Three protons and four neutrons in the 0d5/2 shell with a delta force: bounds on the lowest I = 3/2, T = 1/2 level

Three protons and four neutrons occupy one j = 5/2 orbit, a finite basis of 12 states, as in the simplest model of ²³Na on a ¹⁶O core. In MeV,
H = −2 n₀ − 0.54 n₁ − 0.46 n₂ − 0.3 n₃ − 0.19 n₄ − 0.48 n₅,
where n_J counts the pairs of angular momentum J = 0, …, 5 (isospin 1 for even J, 0 for odd). The pair energies are those of an attractive contact force whose spin-triplet strength is 0.5 times its singlet strength, scaled and rounded. Bound E, the lowest of the three levels with total spin I = 3/2 and isospin T = 1/2.

Bounds are rounded outwards (lower ones down, upper ones up), and the certificate's collected terms down. Gaps and percentages come from the printed numbers.

⟨H⟩ depends only on the mean n_J ≥ 0, so minimizing it under any conditions that every state obeys bounds E from below. There are 7·6/2 = 21 pairs, so E ≥ 21·(−2) = −42. Written as a sum over pairs, T² fixes Y = n₀ + n₂ + n₄ at T(T + 1)/2 + 3·7·5/8 = 27/2. Likewise I² fixes X = 2 n₁ + 6 n₂ + 12 n₃ + 20 n₄ + 30 n₅ at I(I + 1) + 7·5·j(j + 1) = 15/4 + 1225/4 = 310. These sum rules give −22.91, at n₀ = 37/4, n₄ = 17/4 and n₅ = 15/2.

The square of the rank-k multipole operator (k = 2, …, 5) can't be negative. Recoupled into pairs, it is G_k = 7 + 2 Σ R_k(J) n_J ≥ 0, with R_k(J) = −6(−1)^J{5/2 5/2 J; 5/2 5/2 k} (a 6j symbol). The isovector one (k ≥ 1) is G′_k = 21 + 2 (Σ_(J even) − 3 Σ_(J odd)) R_k(J) n_J ≥ 0. The five holes form pairs too. In a channel of w = 2J + 1 (singlet) or 3(2J + 1) (triplet) states, reordering the operators counts h_J = n_J + w(1 − 2·7/12) ≥ 0 of them, so n₀ ≥ 1/2, n₁ ≥ 1/2, n₂ ≥ 5/2, n₃ ≥ 7/6, n₄ ≥ 9/2 and n₅ ≥ 11/6. The SO(5) quasi-spin Casimir gives n₀ = [(7 − v)(11 − v)/4 + t(t + 1) − 3/4]/6 at seniority v and reduced isospin t. State counting allows (v, t) = (3, 3/2), (3, 1/2) and (5, 1/2), with n₀ = 11/6, 4/3 and 1/2, so n₀ ≤ 11/6.

Of these 16 inequalities the minimum violates nine. Each step imposes the violated one that raises the bound most. Only the closest runners-up are named, and bounds come from the unrounded minima.
1. Imposing n₀ ≤ 11/6 gives E ≥ −12.35, at n₀ = 11/6, n₂ = 445/42, n₄ = 15/14 and n₅ = 15/2. In its place, G₅ (which was −12) would give −15.97, G′₁ (which was −28) would give −17.42 and G₃ (which was −14) would give −17.50.
2. G′₁ = 21 − (70 n₀ − 186 n₁ + 46 n₂ − 66 n₃ − 10 n₄ + 150 n₅)/35 is −199/7 there. Imposing G′₁ ≥ 0 gives E ≥ −11.28, at n₀ = 11/6, n₁ ≈ 2.22, n₂ ≈ 6.15, n₄ ≈ 5.51 and n₅ ≈ 5.28. In its place, n₄ ≥ 9/2 would give −11.53, G₅ (which was −4.3) would give −11.61 and n₃ ≥ 7/6 would give −11.73.
3. Imposing n₃ ≥ 7/6 gives E ≥ −11.03, at n₀ = 11/6, n₁ ≈ 1.47, n₂ ≈ 6.15, n₃ = 7/6, n₄ ≈ 5.51 and n₅ ≈ 4.86.
Now all 16 hold. For a certificate, subtract the conditions with rounded multipliers, collect terms, and give all 21 pairs the lowest coefficient:
H ≥ H − 1.424 (11/6 − n₀) − 0.0375 G′₁ − 0.2186 h₃ − 0.2686 (Y − 27/2) − 0.015 (X − 310)
≥ 5.1329 − 0.7696 n₀ − 0.7693 n₁ − 0.7694 n₂ − 0.7694 n₃ − 0.7694 n₄ − 0.7693 n₅
≥ 5.1329 − 21·0.7696 ≥ −11.03.
Leaving out one group at a time, the linear program falls to −12.73 without seniority, to −11.28 without the hole pairs and to −11.22 without the G′_k, and can spare the even-rank G_k or the odd-rank G_k.

Trial states in this sector bound E from above. One of greatest G₂, with n_J ≈ 1.71, 1.60, 5.54, 1.59, 6.26, 4.31, gives E ≤ −10.55. The best I = 3/2, T = 1/2 vector in 33 determinants (20 ms), with n_J ≈ 1.82, 1.34, 5.50, 1.89, 6.18, 4.27, gives E ≤ −10.67. The best vector's excess of 0.36 MeV over −11.03 comes from the certificate's terms (multiplier times value in the unrounded state), led by 0.0375·4.31 for G′₁ (45%), 0.2186·0.724 for h₃ (44%) and 1.424·0.0170 for (11/6 − n₀) (7%). The other 4% is rounding and smaller terms.

For O of the form a†a†a† (T1) or a†a†a (T2), the three-body terms of O†O + OO† ≥ 0 cancel, which leaves 25 matrix conditions on the n_J, of size ≤ 6. Step 3 violates seven, above all T2 at rank 3/2 and isospin 3/2. That one implies 2 n₀ + 110 n₁ + 2 n₂ + 110 n₃ + 46 n₄ − 137 n₅ ≥ 0, where step 3 has −106, and this cut alone gives −10.88. With all 25, a minimum (uncertified) has n_J ≈ 1.83, 1.64, 5.53, 1.38, 6.14, 4.47.
conditions | E ≥ | gap | time
sum rules | −22.91 | 597% | <1 ms
linear program | −11.03 | 18% | <1 ms
+ T1 | −10.96 | 14% | 10 ms
+ T2 | −10.83 | 7.8% | 30 ms
Gaps to the upper bound are shares of the 2.05 MeV of binding below −8.62, the mean energy of all T = 1/2 states. So −10.83 ≤ E ≤ −10.67 MeV, with the lower bound from the T2 row, whose own certificate isn't printed.

Nearby spins have these numbers of levels, two lower bounds and upper bound.
I | levels | linear program | + T1, T2 | E ≤
1/2 | 2 | −10.36 | −10.14 | −9.62
3/2 | 3 | −11.03 | −10.83 | −10.67
5/2 | 4 | −11.90 | −11.71 | −11.41
7/2 | 4 | −10.14 | −9.92 | −9.61
9/2 | 4 | −10.71 | −10.52 | −10.13
11/2 | 3 | −9.84 | −9.62 | −9.28
13/2 | 2 | −9.64 | −9.42 | −9.26
15/2 | 1 | −8.23 | −7.98 | −7.67
The lowest T = 1/2 level lies at or below −11.41. Run on all 9 possible spins, listed or not, the linear program proves that it has I = 5/2, the least bound among the rest being −11.03 at I = 3/2.